Seven impenetrable particles of unequal masses

Point particles of masses 1, 1, 2, 1, 1, 1 and 2 keep that order in a hard box of length 1. H = −Σ(1/mᵢ)∂ᵢ², and ψ vanishes at every contact, so this is a billiard in a 7-simplex. Bound its ground energy E, in units of π².

Bounds are rounded outwards (lower ones down, upper ones up). Percentages come from the printed bounds.

Equal masses m are free fermions with E = 140/m, and adding mass lowers E, so 70 ≤ E ≤ 140.

Let s₀, …, s₇ be the gaps. Their product φ is positive, and its local energy Hφ/φ, whose minimum is a lower bound (Barta), is 2/(s₀s₁) + 2/(s₁s₂) + 1/(s₂s₃) + 2/(s₃s₄) + 2/(s₄s₅) + 2/(s₅s₆) + 1/(s₆s₇). Apply AM–GM with the weights (8, 6, 4, 7, 6, 6, 6)/43. The resulting monomial is least at s = (8, 14, 10, 11, 13, 12, 12, 6)/86, so π²E ≥ 8×43³/(6²⁴·7⁷·8²⁰·10¹⁰·11¹¹·12³⁰·13¹³·14¹⁴)^(1/43), or E ≥ 71.68.

Dropping the kinetic energy of every (k + 1)-th particle turns it into a wall that may stand anywhere. A block between walls costs e/length², and by Hölder the blocks together cost at least (Σ∛e)³. Unequal blocks are triangles and tetrahedra, certified by finite elements. Their e and all cube roots are rounded down.

k | frozen particles | blocks' masses and e | cost
1 | 1, 3, 5, 7 | (1) 1; (1) 1; (1) 1 | (1 + 1 + 1)³ ≥ 27.00
1 | 2, 4, 6 | (1) 1; (2) 1/2; (1) 1; (2) 1/2 | (1 + 0.793 + 1 + 0.793)³ ≥ 46.11
2 | 1, 4, 7 | (1, 2) 3.643; (1, 1) 5 | (1.538 + 1.709)³ ≥ 34.23
2 | 2, 5 | (1) 1; (2, 1) 3.643; (1, 2) 3.643 | (1 + 1.538 + 1.538)³ ≥ 67.71
2 | 3, 6 | (1, 1) 5; (1, 1) 5; (2) 1/2 | (1.709 + 1.709 + 0.793)³ ≥ 74.67
3 | 1, 5 | (1, 2, 1) 11.72; (1, 2) 3.643 | (2.271 + 1.538)³ ≥ 55.26
3 | 2, 6 | (1) 1; (2, 1, 1) 11.25; (2) 1/2 | (1 + 2.240 + 0.793)³ ≥ 65.59
3 | 3, 7 | (1, 1) 5; (1, 1, 1) 14 | (1.709 + 2.410)³ ≥ 69.88
3 | 4 | (1, 1, 2) 11.25; (1, 1, 2) 11.25 | (2.240 + 2.240)³ ≥ 89.91

Each particle moves in k of its k + 1 rows, so E ≥ 27.00 + 46.11 ≥ 73.11, E ≥ (34.23 + 67.71 + 74.67)/2 ≥ 88.30 and E ≥ (55.26 + 65.59 + 69.88 + 89.91)/3 ≥ 93.54. From above, try Πsᵃ, with a power a for each gap.

gap | adjacent Σ1/m | a | Σ(1/m)/(2a − 1) | mean s
s₀ | 1 | 5/4 | 2/3 | 3.5/30.5 = 0.115
s₁ | 1 + 1 = 2 | 3/2 | 1 | 4/30.5 = 0.131
s₂ | 1 + 1/2 = 3/2 | 3/2 | 3/4 | 4/30.5 = 0.131
s₃ | 1/2 + 1 = 3/2 | 3/2 | 3/4 | 4/30.5 = 0.131
s₄ | 1 + 1 = 2 | 3/2 | 1 | 4/30.5 = 0.131
s₅ | 1 + 1 = 2 | 3/2 | 1 | 4/30.5 = 0.131
s₆ | 1 + 1/2 = 3/2 | 3/2 | 3/4 | 4/30.5 = 0.131
s₇ | 1/2 | 1 | 1/2 | 3/30.5 = 0.098

With Σ(2a + 1) = 30.5 and the fourth column's sum, Dirichlet's integral gives π²E ≤ 29.5×28.5×(77/12)/4. A polynomial factor improves on it:

degree | terms | E ≤ | excess over 93.54 | time
0 | 1 | 136.7 | 46% | 5 ms
1 | 8 | 135.4 | 45% | 6 ms
2 | 36 | 125.6 | 34% | 8 ms
3 | 120 | 123.3 | 32% | 20 ms

So 93.54 ≤ E ≤ 123.3, where the lower bound is that of k = 3. The last trial state has the mean gaps (0.110, 0.138, 0.127, 0.128, 0.140, 0.140, 0.127, 0.090).